The mixture A₃B in a three-dimensional trap, with Gaussian forces

Three bosons A of mass 4 and one particle B of mass 3 move in ℝ³, each with p²/2m + ½mx² (ħ = ω = 1). A pair at distance r has V = 0 for AA and V = 2 exp(−r²) for AB. E is the ground-state energy.

Bounds, including those on the pairs' levels, are rounded outwards (lower ones down, upper ones up); a tiny safety margin can shift even round values. The gap and percentages come from the printed numbers.

The total mass is 12 + 3 = 15. Post's identity makes H − 3/2 a sum of pair terms ½wp² + ½kr² + V, with k = mm′/15 and w = (m + m′)²/(15mm′). Bazley's projection certifies their levels.
pair | number | k | w | √(wk) | first order | level ≥
AA | 3 | 16/15 | 4/15 | 0.5333 | 0.8000 + 0 | 0.7999
AB | 3 | 4/5 | 49/180 | 0.46667 | 0.7000 + 1.0039 | 1.4428
So E ≥ 1.5 + 3 × 0.7999 + 3 × 1.4428 = 8.2281.

The internal kinetic energy of A₃ can be reshared, since any normalized mix of pᵢ − P/N, pⱼ − P′/N′ and two species' relative momentum is conjugate to r, with P and P′ their total momenta. A share s from N bosons of total mass M gives like pairs w = 4s/M, and n unlike pairs √w = Σ√(s(N − 1)²/Mn) + √((M + M′)²/15MM′n). A gives 0.923 (was 4/5) to AA and 0.077 (was 1/5) to AB (0.20 s to optimize).
pair | w, rounded down | √(wk) | first order | level ≥
AA | 0.923 × 1/3 ≥ 0.30766 | 0.57286 | 0.8593 + 0 | 0.8592
AB | [√(0.077 × 1/9) + √(5/36)]² ≥ 0.21638 | 0.41606 | 0.6241 + 1.0672 | 1.3983
Now E ≥ 1.5 + 3 × 0.8592 + 3 × 1.3983 = 8.2725.

From above take exp(−½Σar²), with a = 1.1 for AA and 0.37 for AB. A pair has ⟨r²⟩ = (3/2)R and ⟨exp(−r²)⟩ = (1 + R)^(−3/2), where R is its resistance in a network of conductances a. Modes within A have stiffness 3 × 1.1 + 1 × 0.37 = 3.67. Energies are rounded up.
pair | R | (3/4)a(1/m + 1/m′) | (3/4)kR | ⟨V⟩ | all such pairs
AA | 2/3.67 ≈ 0.5450 | 0.4125 | 0.4360 | 0 | 2.5455
AB | (2/3)/3.67 + 1/1.110 ≈ 1.0826 | 0.1619 | 0.6496 | 0.6655 | 4.4310
With the centre of mass, E ≤ 8.4765.

So 8.2725 ≤ E ≤ 8.4765. The gap 0.2040 is 10% of the trial state's Σ|⟨V⟩| = 2.00, and resharing closed 18% of Post's. Gaussians of the unrounded widths overshoot the reshared levels by totals of 0.0007 for AA and 0.2001 for AB, leaving 0.0032 for the trial state's extra kinetic energy and rounding.

Changing only AB gives:
V for AB | A's share to AB | Post | reshared | upper
−2 exp(−r²) | 0.45 | 2.420 | 2.561 | 2.577
exp(−r²) | 0.1 | 7.310 | 7.336 | 7.371
4 exp(−r²) | 0.1 | 9.296 | 9.327 | 10.149